How a potential on C2 polarizes the rest of acrolein

Acrolein, C₃H₄O, is the planar all-trans zigzag CH₂–CH–CH–O, numbered 1 to 4 in that order. Its chain bonds lie in the yz plane at ±30° to +y, with the even atoms towards +z, and all its angles are 120°. It has C1–C2 = 1.34, C2–C3 = 1.48, C3–O4 = 1.22 and C–H = 1.09 Å. Ĥ is the Coulomb Hamiltonian of 4 π electrons (26 more are frozen) in 4 orbitals: π₁² π₂² of Hartree–Fock (RHF) in cc-pVDZ, and the 2 virtual π combinations closest to the STO-3G space. Its rounded integrals define a finite-basis problem, not the continuum one. Energies are in Eh, with totals counted from E(RHF) = −190.776 Eh. The Fock levels are π₁ −0.534 (50% on O4), π₂ −0.393 (43% on C1), π₃ 0.175 (34% on C1) and π₄ 0.351 (37% on C2). Percentages are uncertified weights of orbitals on atoms and, below, of vectors in excitations i → a of the RHF determinant (only the largest are listed).

ψ is the lowest of 20 ¹A′ states (in Cs), with energy E₀. Let O_b be the number of π electrons on atom b, in Löwdin-orthogonalized projections of the valence STO-3G functions. Adding −εO_a to Ĥ, where a is C2, changes ⟨O_b⟩ by εR_b to first order. Bound R_b, first when b is O4. Bounds are rounded outwards. Widths are taken from the printed bounds; other table entries, intermediate steps and diagnostics use unrounded values.

As an exception, the self-response's ratio to the uncoupled one comes from the printed numbers. Its range is rounded outwards.

R_b = 2⟨f|K⁻¹|g⟩, where K = Ĥ − E₀, and f and g are the parts of O_aψ and O_bψ orthogonal to ψ. An untimed diagonalization, then verified, supplies ψ and the gap in K ⪰ Δ for each symmetry in which f has a part:
symmetry | states | lowest state | Δ | f consists of | ‖f‖ | ‖g‖ | ⟨f, g⟩
¹A′ | 19 | 21% π₁ → π₃ | 0.374 | 59% π₂ → π₄ and 17% π₂ → π₃ | 0.5834 | 0.5527 | −0.0015

For any x and y, with residuals r = f − Kx and s = g − Ky, J = ⟨f, y⟩ + ⟨x, s⟩ is off by ⟨r|K⁻¹|s⟩. As ‖2K⁻¹ − 1/Δ‖ ≤ 1/Δ, R_b lies in 2J + (⟨r, s⟩ ± ‖r‖‖s‖)/Δ (Barnsley–Robinson). With x = y = 0 this is (−0.001481 ± 0.5834×0.5527)/0.374 ≈ [−0.87, 0.86]. Taking x = f/ω, with f's mean excitation energy ω = 0.544, and y likewise, gives −0.0055 + (0.005322 ± 0.08297×0.1201)/0.374 ≈ [−0.018, 0.036]. Later rows make J stationary in larger spaces: the span of O_cψ over all atoms c, or excitations of the determinant. Widths are relative to the uncertified R_b = 0.0164.
x and y | dimension | ms | 2J | centre shift | ± | R_b | relative width | R_a
x = y = 0 | 0 | 0.7 | 0 | −0.004 | 0.862 | [−0.87, 0.86] | 10500% | [0.00, 1.83]
x ∝ f, y ∝ g | 1 | 0.6 | −0.0055 | 0.0142 | 0.0267 | [−0.018, 0.036] | 329% | [1.250, 1.288]
span of all O_cψ | 3 | 0.8 | 0.0149 | 0.0005 | 0.0117 | [0.003, 0.028] | 152% | [1.269, 1.281]
singles | 4 | 0.8 | 0.029 | −0.023 | 0.229 | [−0.23, 0.24] | 2870% | [1.14, 1.58]
up to doubles | 14 | 0.9 | 0.019 | −0.006 | 0.159 | [−0.15, 0.18] | 2010% | [1.17, 1.55]

2J is no bound off the diagonal: it is too high in the row 'singles' and too low in 'x ∝ f, y ∝ g'. The 3 vectors made from the correlated ψ give an interval 13 times narrower than the 14 excitations of the determinant.

For all atoms, beside the uncertified sum over uncoupled RHF orbitals:
b | bonds from C2 | ⟨f, g⟩ | uncoupled | x ∝ f, y ∝ g | span of all O_cψ | first of all the trial spaces to fix the sign
C2 | 0 | 0.3404 | 1.407 | [1.250, 1.288] | [1.269, 1.281] | x ∝ f, y ∝ g
C1 | 1 | −0.2930 | −1.361 | [−1.184, −1.142] | [−1.176, −1.163] | x ∝ f, y ∝ g
C3 | 1 | −0.0459 | −0.064 | [−0.144, −0.095] | [−0.134, −0.108] | x ∝ f, y ∝ g
O4 | 2 | −0.0015 | 0.018 | [−0.018, 0.036] | [0.003, 0.028] | span of all O_cψ

The signs provably alternate with the number of bonds. By the best bounds on R_a, the self-response is 0.90 to 0.92 times the uncoupled one.